Closed-walk bounds for the Kitaev model on a partly bond-decorated star lattice, K = (2, 3)

Spins 1/2, with their three Pauli matrices Γ, sit on the infinite star lattice with an extra site on each bond of one kind. Its 2D cell has nine sites (A1 to A6, B1 to B3), and B1(1,0) is B1 shifted by (1,0) cells. Each cell's twelve bonds form two symmetry classes:
class 1, K₁ = 2: A1–A2, A1–A3, A2–A3, A4–A5, A4–A6, A5–A6 (original bonds, making triangles)
class 2, K₂ = 3: A1–B3, A2–B2, A3–B1, A4–B2, A5–B1(1,0), A6–B3(0,1) (making three-site paths)
A site uses a different Γ for each of its bonds in H = Σ K ΓᵢΓⱼ. Bound the ground-state energy per site, e, without assuming a flux sector.

Bounds are rounded outwards (lower ones down, upper ones up). Gaps come from the printed bounds.

Kitaev's mapping turns H into free Majorana fermions with conserved bond signs uᵢⱼ = −uⱼᵢ = ±1. For the best signs, e = −⟨|ε|⟩/2, averaged over the eigenvalues ε of Mᵢⱼ = iKuᵢⱼ. Row sums show |ε| ≤ 7. The moments μₙ = ⟨εⁿ⟩ count closed walks, and odd loops cancel against their reverses. Let w₁, w₂, w₃, w₄ be the mean product of iu around these loops, from −1 (π flux) to 1:
w₁: A1–A2–B2–A4–A5–B1(1,0)–A3(1,0)–A1(1,0)–B3(1,0)–A6(1,−1)–A4(1,−1)–B2(1,−1)–A2(1,−1)–A3(1,−1)–B1(1,−1)–A5(0,−1)–A6(0,−1)–B3, one 18-site loop a cell
w₂: A1–A3–A2–B2–A4–A5–B1(1,0)–A3(1,0)–A2(1,0)–A1(1,0)–B3(1,0)–A6(1,−1)–A4(1,−1)–B2(1,−1)–A2(1,−1)–A3(1,−1)–B1(1,−1)–A5(0,−1)–A6(0,−1)–B3, six 20-site loops a cell
w₃: A1–A3–A2–B2–A4–A6–A5–B1(1,0)–A3(1,0)–A1(1,0)–B3(1,0)–A6(1,−1)–A4(1,−1)–B2(1,−1)–A2(1,−1)–A3(1,−1)–B1(1,−1)–A5(0,−1)–A6(0,−1)–B3, six 20-site loops a cell
w₄: A1–A2–B2–A4–A5–B1(1,0)–A3(1,0)–A2(1,0)–A1(1,0)–B3(1,0)–A6(1,−1)–A4(1,−1)–B2(1,−1)–A2(1,−1)–A3(1,−1)–B1(1,−1)–A5(0,−1)–A4(0,−1)–A6(0,−1)–B3, three 20-site loops a cell
With ΣK² = 17 at A1 and 18 at B1,
  μ₂ = 52/3
  μ₄ = 472
  μ₆ = 14592
  μ₈ = 480096
  μ₁₀ = 16377984
  μ₁₂ = 571883328
  μ₁₄ = 20295235584
  μ₁₆ = 728935054848
  μ₁₈ = 26425180737792 + 136048896w₁
  μ₂₀ = 965119265436672 + 27209779200w₁ + 3627970560w₂ + 3627970560w₃ + 1813985280w₄

Cauchy–Schwarz gives e ≥ −√μ₂/2 ≥ −2.0817. An even polynomial that touches t = |ε| from above at 5/2 and 11/2 uses more:
  940775 + 242124t² − 5552t⁴ + 64t⁶ − 901120t = (2t − 5)²(2t − 11)²(311 + 64t + 4t²) ≥ 0.
Averaging gives 901120⟨|ε|⟩ ≤ 3450935 for any flux. So e ≥ −690187/360448 > −1.9149.

For a trial sector, take u = 1 along each bond as listed, but −1 on A5–B1(1,0), repeated by (1,0) and (1,−2). Then w₁ = 1, w₂ = −1, w₃ = −1 and w₄ = −1, and this sector has μ₄ = 472 and μ₆ = 14592. Hölder's inequality gives e ≤ −√(μ₂³/μ₄)/2 ≤ −1.6608, and polynomials under |ε| of degree 8, 12, 16, 20 and 60 give −1.7843, −1.8153, −1.8308, −1.8440 and −1.8618. An uncertified band sum is −1.8619.

Any even polynomial above |ε| on [0, 7] bounds e from below once every loop is given its worst flux. A linear program picks one of each degree, and Sturm's theorem checks it. The last two columns describe the uncertified optimum.
degree | loop types | e ≥ | relative gap to −1.8618 | touches at t | w₁, w₂, w₃, w₄
2 | 0 | −2.0817 | 12% | 4.2 | –
4 | 0 | −1.9852 | 6.6% | 3.5, 7.0 | –
6 | 0 | −1.9137 | 2.8% | 2.3, 5.6 | –
8 | 0 | −1.8999 | 2.0% | 2.1, 5.4, 7.0 | –
10 | 0 | −1.8800 | 0.98% | 1.5, 4.3, 6.0 | –
12 | 0 | −1.8754 | 0.73% | 1.4, 4.1, 5.9, 7.0 | –
14 | 0 | −1.8685 | 0.36% | 1.2, 3.5, 5.2, 6.1 | –
16 | 0 | −1.8668 | 0.27% | 1.1, 3.3, 5.0, 6.0, 7.0 | –
18 | 1 | −1.8639 | 0.11% | 1.0, 2.9, 4.3, 5.5, 6.2 | 1
20 | 4 | −1.8635 | 0.091% | 0.9, 2.9, 4.3, 5.5, 6.1, 7.0 | 1, −1, −1, −1

The best lower bound is the table's entry for degree 20, from a separate polynomial that isn't printed. So −1.8635 ≤ e ≤ −1.8618. The 0.0017 between the bounds is too wide for this energy argument to fix the sign of w₁, w₂ or w₃. Only w₁, w₂ and w₃ were tested in this way.